Handy–Bessis bounds for the double well x⁶ + 2x⁴ − 5x²

A particle on the whole line has H = ½p² + V, with V = x⁶ + 2x⁴ − 5x² and ħ = m = 1. V has local minima of −2.21 at x ≈ ±0.887; a local maximum of 0 at x = 0. Bound the lowest level, E₀.

Bounds, including derived ones, are rounded outwards (lower ones down, upper ones up). Widths come from the printed numbers.

The lowest state has no node, so μₜ = ∫xᵗψ dx are the moments of a positive measure. For a test function h, (H − E)h = R with
  R = −0.5h″ + (x⁶ + 2x⁴ − 5x² − E)h.
At E = E₀, ∫Rψ dx = 0. Taking h = xᵗ for even t gives
  μₜ₊₆ + 2μₜ₊₄ − 5μₜ₊₂ − Eμₜ − 0.5t(t − 1)μₜ₋₂ = 0
With μ₀ = 1, in terms of E, μ₂ and μ₄,
  μ₆ = E + 5μ₂ − 2μ₄
  μ₈ = 1 − 2E − 10μ₂ + Eμ₂ + 9μ₄
  μ₁₀ = −2 + 9E + 51μ₂ − 2Eμ₂ − 28μ₄ + Eμ₄
  μ₁₂ = 9 − 28E + E² − 152μ₂ + 14Eμ₂ + 116μ₄ − 4Eμ₄
  μ₁₄ = −28 + 130E − 4E² + 699μ₂ − 48Eμ₂ + E²μ₂ − 428μ₄ + 22Eμ₄

Their Hankel matrix must be positive. For instance,
  μ₂μ₆ − μ₄² = Eμ₂ + 5μ₂² − 2μ₂μ₄ − μ₄² ≥ 0
  μ₄μ₈ − μ₆² = −E² − 10Eμ₂ + μ₄ + 2Eμ₄ − 25μ₂² + 10μ₂μ₄ + Eμ₂μ₄ + 5μ₄² ≥ 0
Where that fails, some h has R > 0, which the integral above forbids at E₀. At E = −1,
  h = x⁶ − 5x⁴ + 5x² + 5.4
  h″ = 30x⁴ − 60x² + 10
  R = x¹² − 3x¹⁰ − 10x⁸ + 41.4x⁶ − 34.2x⁴ + 8x² + 0.4
R is positive, with minimum 0.30 at x ≈ ±0.735. As h > 0 too, the local energy E + R/h exceeds E, and E₀ > −1 (Barta).
At E = −0.3,
  h = x⁸ − 8x⁶ + 19.8x⁴ − 8x² − 18
  h″ = 56x⁶ − 240x⁴ + 237.6x² − 16
  R = x¹⁴ − 6x¹² − 1.2x¹⁰ + 71.9x⁸ − 163.4x⁶ + 129.94x⁴ − 31.2x² + 2.6
R is positive, with minimum 0.27 at x ≈ ±1.21. Here h changes sign at x ≈ ±1.60. Kept only where h < 0, so that hR < 0, the test function is a trial state of energy below E, so E₀ < −0.3.
The table has the best bounds found as more moments are used, each with an exactly checked h. Diagonalization guides the search for E. The interval's width is relative to the first excitation energy, E₁ − E₀ ≈ 1.03.

moments up to | largest parity block | E₀ | width | seconds
x⁶ | 2 | ≥ −2.22 | — | 0.03
x⁸ | 3 | ≥ −2.22 | — | 0.03
x¹⁰ | 3 | ≥ −1.91 | — | 0.03
x¹² | 4 | [−0.81, 0.69] | 1.5 | 0.04
x¹⁴ | 4 | [−0.81, −0.32] | 0.48 | 0.04
x¹⁶ | 5 | [−0.67, −0.32] | 0.34 | 0.04
x²⁰ | 6 | [−0.521, −0.465] | 0.054 | 0.04
x²⁴ | 7 | [−0.4797, −0.465] | 0.014 | 0.04
x²⁸ | 8 | [−0.4769, −0.4755] | 0.0014 | 0.05
x³² | 9 | [−0.47639, −0.476148] | 2.3×10⁻⁴ | 0.05
x⁴⁰ | 11 | [−0.4761819, −0.4761785] | 3.3×10⁻⁶ | 0.1

Any positive factor may multiply both the measure and the test function, which changes the recursion. With moments up to x²⁰, and factors scaled to the diagonalized state's size:

factor | E₀ | width
exp(−0.2x²) | [−0.494, −0.458] | 0.035
exp(−0.6x²) | [−0.483, −0.449] | 0.033
exp(−1.5x²) | [−0.489, −0.4744] | 0.014
exp(−0.14x⁴) | [−0.4790, −0.4735] | 0.0053
exp(−0.4x⁴) | ≤ −0.4753 | —
exp(−x⁴) | ≤ −0.461 | —

With the factor exp(−0.14x⁴),
  R = −0.5h″ + 0.56x³h′ + (0.8432x⁶ + 2x⁴ − 4.16x² − E)h
  0.8432μₜ₊₆ + 2μₜ₊₄ + 0.08(7t − 52)μₜ₊₂ − Eμₜ − 0.5t(t − 1)μₜ₋₂ = 0
At E = −0.48,
  h = x¹² − 10x¹⁰ + 30.9x⁸ + x⁶ − 152.3x⁴ + 111.8x² + 233.38
  h′ = 12x¹¹ − 100x⁹ + 247.2x⁷ + 6x⁵ − 609.2x³ + 223.6x
  h″ = 132x¹⁰ − 900x⁸ + 1730.4x⁶ + 30x⁴ − 1827.6x² + 223.6
  R = 0.8432x¹⁸ − 6.432x¹⁶ + 8.61488x¹⁴ + 48.7232x¹² − 187.33136x¹⁰ + 253.70176x⁸ − 151.917984x⁶ + 38.784x⁴ − 3.3968x² + 0.2224
R is positive, with minimum 0.027 at x ≈ ±0.734. Also h > 0, so E₀ > −0.48.
At E = −0.43,
  h = x¹⁰ − 3x⁸ − 20x⁶ + 94x⁴ − 60x² − 125
  h′ = 10x⁹ − 24x⁷ − 120x⁵ + 376x³ − 120x
  h″ = 90x⁸ − 168x⁶ − 600x⁴ + 1128x² − 120
  R = 0.8432x¹⁶ − 0.5296x¹⁴ − 21.424x¹² + 38.7308x¹⁰ + 107.118x⁸ − 330.48x⁶ + 272.82x⁴ − 69.8x² + 6.25
R is positive, with minimum 0.29 at x ≈ ±1.12. Here h changes sign at x ≈ ±1.73, so E₀ < −0.43.

moments up to | E₀ with this factor | width | seconds
x⁶ | ≥ −1.66 | — | 0.02
x⁸ | [−1.66, 0.40] | 2.0 | 0.03
x¹⁰ | [−1.61, 0.29] | 1.8 | 0.02
x¹² | [−0.57, 0.29] | 0.83 | 0.03
x¹⁴ | [−0.57, −0.40] | 0.17 | 0.03
x¹⁶ | [−0.55, −0.446] | 0.10 | 0.03
x²⁰ | [−0.4790, −0.4735] | 0.0053 | 0.05
x²⁴ | [−0.47624, −0.4754] | 8.2×10⁻⁴ | 0.08
x²⁸ | [−0.47624, −0.476164] | 7.4×10⁻⁵ | 0.09
x³² | [−0.4761815, −0.4761781] | 3.3×10⁻⁶ | 0.1
x⁴⁰ | [−0.47618020, −0.47618016] | 3.9×10⁻⁸ | 0.2

E₀ is concave in the coefficient of x² in V, with slope ⟨x²⟩. The same method gives E₀ ≥ −0.5186587 at −5.1 and E₀ ≥ −0.4345284 at −4.9. The chords to E₀ ≤ −0.47618016 at −5 put ⟨x²⟩ in [0.4165, 0.4248], and diagonalization gives 0.4206.

Perturbation theory about the oscillator 4.5x², whose lowest state is exp(−1.5x²), multiplies that state by 1 + h₁ + h₂ + …, with
  h₁ = (97x² − 17x⁴ − 4x⁶)/72
  h₂ = (183730x² + 324865x⁴ − 148090x⁶ − 14175x⁸ + 6984x¹⁰ + 720x¹²)/466560
Its partial sums, of the terms as rounded, compare with the best bounds on E₀ as follows.

order | energy term | sum | (sum − nearer bound)/(E₁ − E₀)
0 and 1 | 11/72 ≈ 0.15278 | 0.15278 | 0.61
2 | ≈ −0.39380 | −0.24102 | 0.23
3 | ≈ −0.16536 | −0.40638 | 0.068
4 | ≈ −0.07348 | −0.47986 | −0.0036
5 | ≈ 0.04084 | −0.43902 | 0.036
6 | ≈ −0.45586 | −0.89488 | −0.41

Let E* be the lowest level for odd states. With test functions x exp(−0.14x⁴) h,
  R = −0.5h″ + (0.56x³ − x⁻¹)h′ + (0.8432x⁶ + 2x⁴ − 3.6x² − E)h
  0.8432μₜ₊₆ + 2μₜ₊₄ + 0.08(7t − 45)μₜ₊₂ − Eμₜ − 0.5t(t + 1)μₜ₋₂ = 0
  μ₆ = (625E + 2250μ₂ − 1250μ₄)/527
  μ₈ = (988125 − 781250E − 2812500μ₂ + 329375Eμ₂ + 2379350μ₄)/277729
At E = 0.5,
  h = x¹⁰ − 15x⁸ + 80x⁶ − 149x⁴ − 63x² + 370
  h′ = 10x⁹ − 120x⁷ + 480x⁵ − 596x³ − 126x
  h″ = 90x⁸ − 840x⁶ + 2400x⁴ − 1788x² − 126
  R = 0.8432x¹⁶ − 10.648x¹⁴ + 39.456x¹² + 20.6632x¹⁰ − 417.8216x⁸ + 888.624x⁶ − 709.26x⁴ + 189.5x² + 4
R is positive, with minimum 0.41 at x ≈ ±0.875. Also h > 0, so E* > 0.5.
At E = 0.62,
  h = x⁸ − 7x⁶ + 14x⁴ + 5.7x² − 33.7
  h′ = 8x⁷ − 42x⁵ + 56x³ + 11.4x
  h″ = 56x⁶ − 210x⁴ + 168x² + 11.4
  R = 0.8432x¹⁴ − 3.9024x¹² − 1.3152x¹⁰ + 33.86624x⁸ − 67.71584x⁶ + 56.784x⁴ − 22.214x² + 3.794
R is positive, with minimum 0.13 at x ≈ ±1.03. Here h changes sign at x ≈ ±1.68, so E* < 0.62.
Moments up to x⁴⁰ put E* in [0.55709610, 0.55709614], and E* − E₀ in [1.03327626, 1.03327634].